30 free fermions in a floor plan of ten rectangles

· · A B ·
· · C D ·
· · E F G
H I J · ·

The lettered columns are 2, 2, 2, 1 and 2 wide, and the rows, from the top, 3, 1, 1 and 2 high. Spinless fermions fill the lowest 30 levels λₙ of the continuum −∇² in their union, which has hard walls. Bound each level and the total energy. What would spin change?

Bounds are rounded outwards (lower ones down, upper ones up). Gaps and percentages come from the printed bounds.

With area 29, the Li–Yau bound on the sum is 2π×30²/29 ≥ 194.9. Cutting the region into rectangles, and freeing each side that isn't entirely wall, lowers every level. A rectangle's levels are π² times the sum of (half-waves/length)² along x and y:

piece | size | hard on | levels/π²
ABCD | 3×4 | left, right, top | (1/3)² + (1/8)² = 73/576; (1/3)² + (3/8)² = 145/576; (2/3)² + (1/8)² = 265/576; (1/3)² + (5/8)² = 289/576; (2/3)² + (3/8)² = 337/576; (2/3)² + (5/8)² = 481/576; (1/3)² + (7/8)² = 505/576; 1 + (1/8)² = 65/64; 1 + (3/8)² = 73/64; (2/3)² + (7/8)² = 697/576; (1/3)² + (9/8)² = 793/576; 1 + (5/8)² = 89/64; too high: (2/3)² + (9/8)² = 985/576
E | 2×1 | left | (1/4)² + 0 = 1/16; (3/4)² + 0 = 9/16; (1/4)² + 1 = 17/16; too high: (3/4)² + 1 = 25/16
F | 1×1 | bottom | 0 + (1/2)² = 1/4; 1 + (1/2)² = 5/4; too high: 0 + (3/2)² = 9/4
G | 2×1 | right, bottom, top | (1/4)² + 1 = 17/16; too high: (3/4)² + 1 = 25/16
HI | 4×2 | left, bottom, top | (1/8)² + (1/2)² = 17/64; (3/8)² + (1/2)² = 25/64; (5/8)² + (1/2)² = 41/64; (1/8)² + 1 = 65/64; (7/8)² + (1/2)² = 65/64; (3/8)² + 1 = 73/64; (5/8)² + 1 = 89/64; (9/8)² + (1/2)² = 97/64; too high: (7/8)² + 1 = 113/64
J | 2×2 | right, bottom | (1/4)² + (1/4)² = 1/8; (1/4)² + (3/4)² = 5/8; (3/4)² + (1/4)² = 5/8; (3/4)² + (3/4)² = 9/8; too high: (1/4)² + (5/4)² = 13/8

Hard partitions raise every level:

piece | size | levels/π²
ABCDEF | 3×5 | (1/3)² + (1/5)² = 34/225; (1/3)² + (2/5)² = 61/225; (1/3)² + (3/5)² = 106/225; (2/3)² + (1/5)² = 109/225; (2/3)² + (2/5)² = 136/225; (1/3)² + (4/5)² = 169/225; (2/3)² + (3/5)² = 181/225; 1 + (1/5)² = 26/25; (2/3)² + (4/5)² = 244/225; (1/3)² + 1 = 10/9; 1 + (2/5)² = 29/25; 1 + (3/5)² = 34/25; (2/3)² + 1 = 13/9; (1/3)² + (6/5)² = 349/225; 1 + (4/5)² = 41/25; (4/3)² + (1/5)² = 409/225; (2/3)² + (6/5)² = 424/225; too high: (4/3)² + (2/5)² = 436/225
G | 2×1 | (1/2)² + 1 = 5/4; too high: 1 + 1 = 2
HIJ | 6×2 | (1/6)² + (1/2)² = 5/18; (1/3)² + (1/2)² = 13/36; (1/2)² + (1/2)² = 1/2; (2/3)² + (1/2)² = 25/36; (5/6)² + (1/2)² = 17/18; (1/6)² + 1 = 37/36; (1/3)² + 1 = 10/9; (1/2)² + 1 = 5/4; 1 + (1/2)² = 5/4; (2/3)² + 1 = 13/9; (7/6)² + (1/2)² = 29/18; (5/6)² + 1 = 61/36; too high: 1 + 1 = 2

Crouzeix–Raviart levels μₙ on triangles of diameter at most h give 1/λₙ ≤ 1/μₙ + (0.1893h)² (Liu). This proves λ₃₇ ≥ 20.1, which lets the Lehmann–Goerisch method turn 36 piecewise polynomial Ritz functions into lower bounds. Level by level, there are four lower bounds and two upper ones:

n | ≥ cut | ≥ enclosing 9×7 box | ≥ Liu | ≥ Lehmann | ≤ Ritz | ≤ partitioned
1 | 0.61 | 0.32 | 1.41 | 1.41469 | 1.41470 | 1.50
2 | 1.23 | 0.68 | 2.17 | 2.18716 | 2.18718 | 2.68
3 | 1.25 | 0.92 | 2.66 | 2.67690 | 2.67691 | 2.75
4 | 2.46 | 1.29 | 3.19 | 3.20366 | 3.20368 | 3.57
5 | 2.48 | 1.29 | 4.10 | 4.12793 | 4.12794 | 4.65
6 | 2.62 | 1.90 | 4.66 | 4.69356 | 4.69357 | 4.79
7 | 3.85 | 1.93 | 4.80 | 4.82718 | 4.82719 | 4.94
8 | 4.54 | 2.15 | 5.67 | 5.71337 | 5.71339 | 5.97
9 | 4.95 | 2.30 | 6.22 | 6.26781 | 6.26782 | 6.86
10 | 5.55 | 2.75 | 6.88 | 6.93842 | 6.93844 | 7.42
11 | 5.77 | 2.90 | 7.38 | 7.45918 | 7.45920 | 7.94
12 | 6.16 | 3.24 | 8.47 | 8.55934 | 8.55937 | 9.33
13 | 6.16 | 3.34 | 8.83 | 8.93152 | 8.93156 | 10.15
14 | 6.32 | 3.71 | 9.68 | 9.81615 | 9.81624 | 10.27
15 | 8.24 | 3.76 | 10.07 | 10.18253 | 10.18258 | 10.71
16 | 8.65 | 3.85 | 10.18 | 10.28985 | 10.28991 | 10.97
17 | 10.02 | 4.31 | 10.50 | 10.62338 | 10.62344 | 10.97
18 | 10.02 | 4.58 | 10.81 | 10.93371 | 10.93376 | 11.45
19 | 10.02 | 4.85 | 11.61 | 11.74881 | 11.74890 | 12.34
20 | 10.48 | 5.15 | 11.67 | 11.81845 | 11.81851 | 12.34
21 | 10.48 | 5.17 | 11.87 | 12.02057 | 12.02065 | 12.34
22 | 11.10 | 5.19 | 12.65 | 12.82564 | 12.82576 | 13.43
23 | 11.25 | 5.52 | 13.24 | 13.44241 | 13.44252 | 14.26
24 | 11.25 | 6.13 | 13.41 | 13.59487 | 13.59501 | 14.26
25 | 11.94 | 6.17 | 14.42 | 14.65696 | 14.65716 | 15.31
26 | 12.33 | 6.19 | 14.64 | 14.86023 | 14.86056 | 15.91
27 | 13.58 | 6.26 | 15.41 | 15.65889 | 15.65945 | 16.19
28 | 13.72 | 6.77 | 15.68 | 15.96277 | 15.96327 | 16.73
29 | 13.72 | 6.98 | 16.45 | 16.73056 | 16.73177 | 17.95
30 | 14.95 | 7.37 | 16.88 | 17.16804 | 17.16967 | 18.60

Below, bracketing sums the cut and partitioned columns, and the finer Liu row and the last row sum theirs. The other rows are separate runs. Rows with a polynomial degree use Lehmann–Goerisch and Ritz, on meshes that are plain or graded towards the re-entrant corners. Liu's totals are compared with the last upper bound.

method | size | total ≥ | total ≤ | gap/upper | time
bracketing | 6 and 3 pieces | 235 | 307 | 23% | –
Liu, h = 0.56 | 662 edges | 242.1 | – | 16% | 0.1 s
Liu, h = 0.14 | 11000 edges | 285.6 | – | 1.3% | 2.1 s
degree 2 | 199 functions | no bound, as Ritz value 36 is 23.49 | 304.4 | – | 10 ms
degree 3 | 472 functions | 270 | 291 | 7.2% | 50 ms
degree 3, graded | 778 functions | 275 | 291 | 5.5% | 80 ms
degree 5, graded | 3106 functions | 289.3345 | 289.3402 | 0.0020% | 0.4 s

With spin ½, the 30 particles can share orbitals.

up, down | lower | upper | share of the polarized energy
29, 1 | 273.58 | 273.59 | 95%
28, 2 | 259.03 | 259.05 | 90%
27, 3 | 245.75 | 245.76 | 85%
26, 4 | 233.29 | 233.30 | 81%
25, 5 | 222.56 | 222.57 | 77%
24, 6 | 212.60 | 212.61 | 73%
23, 7 | 203.83 | 203.84 | 70%
22, 8 | 196.10 | 196.11 | 68%
21, 9 | 189.54 | 189.55 | 66%
20, 10 | 184.46 | 184.47 | 64%
19, 11 | 180.10 | 180.11 | 62%
18, 12 | 176.91 | 176.92 | 61%
17, 13 | 174.91 | 174.92 | 60%
16, 14 | 174.10 | 174.11 | 60%
15, 15 | 173.99 | 174.00 | 60%